Relaxation rate of a facilitated spin chain with additive rates

In equilibrium the sites of an infinite chain independently hold 0 or 1, with probabilities 1/4 and 3/4. Site i is redrawn at a rate equal to the number of the sets {i − 1, i + 2}, {i + 1, i + 2}, {i + 2, i + 3} and {i − 1, i + 1, i + 3} that hold only 1's. Bound the generator's gap Δ.

All bounds are rounded outwards (lower ones down, upper ones up). The percentage width comes from the printed bounds, as does the percentage after “at least”, which is rounded down.

Minus the generator is H = Σhᵢ, where hᵢ = g(1 − average over site i), and the rate g depends on the context, which is written with a dot for that site. A site with 111 on its right is always mobile, so that string can spread to free any site, and only constants are invariant.

On 2 free sites (in parentheses) between fixed ones, the slowest blocks of H are
0(00,01)011 (and 3 more with this spectrum): [[3,−3], [−1,1]]/4, eigenvalues 0, 1
0(00,01,10,11)110: [[6,−3,−3,0], [−1,7,0,−6], [−1,0,7,−6], [0,−2,−2,4]]/4, characteristic polynomial x(4x − 7)(4x² − 17x + 16), eigenvalues 0, (17 − √33)/8, 7/4, (17 + √33)/8
0(00,01,10,11)111 (and 1 more with this spectrum): [[9,−6,−3,0], [−2,8,0,−6], [−1,0,13,−12], [0,−2,−4,6]]/4, characteristic polynomial x(8x³ − 72x² + 199x − 168), eigenvalues 0, 1.64, 2.82, 4.54
0(01,10,11)101 (and 1 more with this spectrum): [[3,0,−3], [0,3,−3], [−1,−1,2]]/4, eigenvalues 0, 3/4, 5/4
0(10,11)011 (and 1 more with this spectrum): [[3,−3], [−1,1]]/2, eigenvalues 0, 2
1(00,01,10,11)011 (and 1 more with this spectrum): [[3,−3,0,0], [−1,4,0,−3], [0,0,6,−6], [0,−1,−2,3]]/4, characteristic polynomial x(16x³ − 64x² + 75x − 24), eigenvalues 0, 0.523, 1.35, 2.13

On 3 free sites, the slowest blocks of H are
0(001,010,011,100,101,110,111)101: [[6,0,−3,0,−3,0,0], [0,3,−3,0,0,0,0], [−1,−1,8,0,0,0,−6], [0,0,0,3,0,−3,0], [−1,0,0,0,7,0,−6], [0,0,0,−1,0,4,−3], [0,0,−2,0,−2,−1,5]]/4, characteristic polynomial x(1024x⁶ − 9216x⁵ + 32320x⁴ − 56448x³ + 51520x² − 23124x + 3969), eigenvalues 0, 0.467, 0.709, 1.26, 1.56, …
0(010,011,100,101,110,111)011: [[6,−6,0,0,0,0], [−2,5,0,0,0,−3], [0,0,3,−3,0,0], [0,0,−1,4,0,−3], [0,0,0,0,6,−6], [0,−1,0,−1,−2,4]]/4, characteristic polynomial x(64x⁵ − 448x⁴ + 1160x³ − 1364x² + 717x − 135), eigenvalues 0, 0.451, 0.684, 1.35, 2.08, …
1(000,001,010,011,100,101,110,111)011: [[3,−3,0,0,0,0,0,0], [−1,4,0,0,0,−3,0,0], [0,0,6,−6,0,0,0,0], [0,0,−2,8,0,0,0,−6], [0,0,0,0,3,−3,0,0], [0,−1,0,0,−1,5,0,−3], [0,0,0,0,0,0,6,−6], [0,0,0,−2,0,−1,−2,5]]/4, characteristic polynomial x(x − 1)(256x⁶ − 2304x⁵ + 7968x⁴ − 13400x³ + 11361x² − 4509x + 648), eigenvalues 0, 0.334, 0.578, 1, 1.16, …

A short certificate, checked exactly, is M = 0.18{h₁,h₂} + 0.15{h₂,h₃} + 0.35{h₃,h₄} + 0.32{h₄,h₅} + 0.24{h₁,h₃} + 0.41{h₂,h₄} + 0.35{h₃,h₅} + 0.6{h₁,h₄} + 0.4{h₂,h₅} + {h₁,h₅} + ΣᵢΣ_P aᵢ(P) g(P) Pᵢ ≥ 0, where h = Σg(P) P, with one projector P for each context:
context | g | a₁, a₂, a₃, a₄, a₅ | g − Σa
0·011 | 1 | 0.53, 0.4, −0.32, 0.14, 0.14 | 0.11
0·110 | 1 | 0.3, 0.2, 0.15, 0.25, −0.01 | 0.11
0·111 | 2 | 0.25, 0.35, 0.8, 0.5, −0.01 | 0.11
1·010 | 1 | 0.06, 0.1, 0.26, 0.3, 0.17 | 0.11
1·011 | 2 | 0.3, 0.5, 0.38, 0.35, 0.36 | 0.11
1·101 | 1 | 0.03, 0.2, 0.12, 0.37, 0.17 | 0.11
1·110 | 2 | 0.15, 0.3, 0.44, 0.53, 0.47 | 0.11
1·111 | 4 | 0.45, 0.4, 0.7, 1.3, 1.04 | 0.11
The anticommutators have total weight 1 at each distance up to 4, as in H², and farther terms commute and have products ≥ 0. So the translates of M add up to at most H² − 0.11H, and Δ ≥ 0.11.

Upper bounds. A test function Σₓe^(ikx)uₓ gives Δ ≤ f/S, its Dirichlet form over its variance, per site. Below, [w] is 1 where the string w occurs and 0 elsewhere. For u = [000000] at k = 0, f sums probability × rate × |change|² over one direction of each move that contributes: 00000(1→0)011 27/262144 × 1/4 × 4; 00000(1→0)110 27/262144 × 1/4 × 1; 00000(1→0)111 81/262144 × 1/2 × 1; 10000(1→0)011 81/262144 × 1/4 × 1. S is the Fourier sum of the covariances at all distances, and both come from unrounded values. The best few distinct bounds from each length of string, with k the best multiple of π/2 or π/3 for each u:
u | mean | covariance at distance 0, 1, … | k | S | f | Δ ≤
[0] | 1/4 | 3/16 | 0 | 3/16 | 405/1024 | 135/64
[00] | 1/16 | 15/256, 3/256 | 0 | 21/256 | 243/2048 | 81/56
[01] | 3/16 | 39/256, −9/256 | π | 57/256 | 999/2048 | 333/152
[000] | 1/64 | 63/4096, 15/4096, 3/4096 | 0 | 99/4096 | 189/8192 | 21/22
[100] | 3/64 | 183/4096, −9/4096, −9/4096 | π/2 | 201/4096 | 351/4096 | 117/67
[0000] | 1/256 | 255/65536, 63/65536, 15/65536, 3/65536 | 0 | 417/65536 | 189/32768 | 126/139
[00000] | 1/1024 | 0.000976, 0.000243, 0.0000601, 0.0000143, … | 0 | 1695/1048576 | 189/131072 | 504/565
[000000] | 1/4096 | 0.000244, 0.0000610, 0.0000152, 3.76×10⁻⁶, … | 0 | 6813/16777216 | 189/524288 | 672/757
Optimizing u on 2, 3, 7, 9 sites (2, 4, 64, 256 parameters, 0.4 s) gives Δ ≤ 1.40, 0.879, 0.539, 0.489 at k = 0.

Lower bounds. Let εₘ be the least nonzero level of m consecutive terms with the worst fixed boundary. Terms more than 3 apart commute, so their products are ≥ 0, and ‖h‖ ≤ 4. Squaring the block and adding its translates, as Knabe did, then gives Δ ≥ (mεₘ − 3² × 4)/(m − 3), which no length below makes positive. More flexibly, a semidefinite program makes Σᵢⱼhᵢhⱼ/(m − |i − j|) − γΣhᵢ/m + Y⊗1 − 1⊗Y ≥ 0 on the block, where Y acts on the excited states of m − 1 terms, within each class of strings that they connect. Over all translates Y cancels and only distant products are missing, so H² ≥ γH and Δ ≥ γ.
m | largest matrix | εₘ ≥ | that boundary | unknowns in Y | γ | seconds
4 | 16 | 0.3047 | 0…011 | 245 | 0.167 | 0.2
5 | 32 | 0.3291 | 0…011 | 1075 | 0.308 | 0.9
6 | 64 | 0.3340 | 0…011 | 4515 | 0.361 | 24
7 | 128 | 0.3341 | 0…011 | – | not run | 0.1
8 | 256 | 0.3341 | 0…011 | – | not run | 0.4

What mattered at m = 5. Each version of that inequality is limited by a worst block state (uncertified), whose products at distance 0, 1, … add up to about the best γ, in units of its energy. With Y = 0 it has 28, 25, 20, 16, 11% of its energy on successive terms, whereas Y forces equal shares.
version | % of its energy in the leading contexts | products by distance | γ
Y = 0 | 0·111: 38, 0·011: 31, 1·111: 23, 0·110: 4, the rest: 4 | 2.112, 0.207, −1.666, −1.113, 0.014 | none
no products beyond distance 3 | 0·111: 30, 0·011: 26, 1·111: 17, 1·011: 8, the rest: 19 | 1.945, 0.012, −1.313, −0.437 | 0.206
full | 0·111: 31, 0·011: 28, 1·111: 16, 1·011: 7, the rest: 18 | 1.900, 0.041, −1.237, −0.438, 0.043 | 0.308

So 0.361 ≤ Δ ≤ 0.489, a width of 26% of the upper bound. The level ε₈ ≤ 0.3342, with ≈0, ≈0, ≈0, <1, 2, 39, 38, 21% of its energy on successive terms, lies at least 7.4% below Δ: the ends put it inside the bulk gap.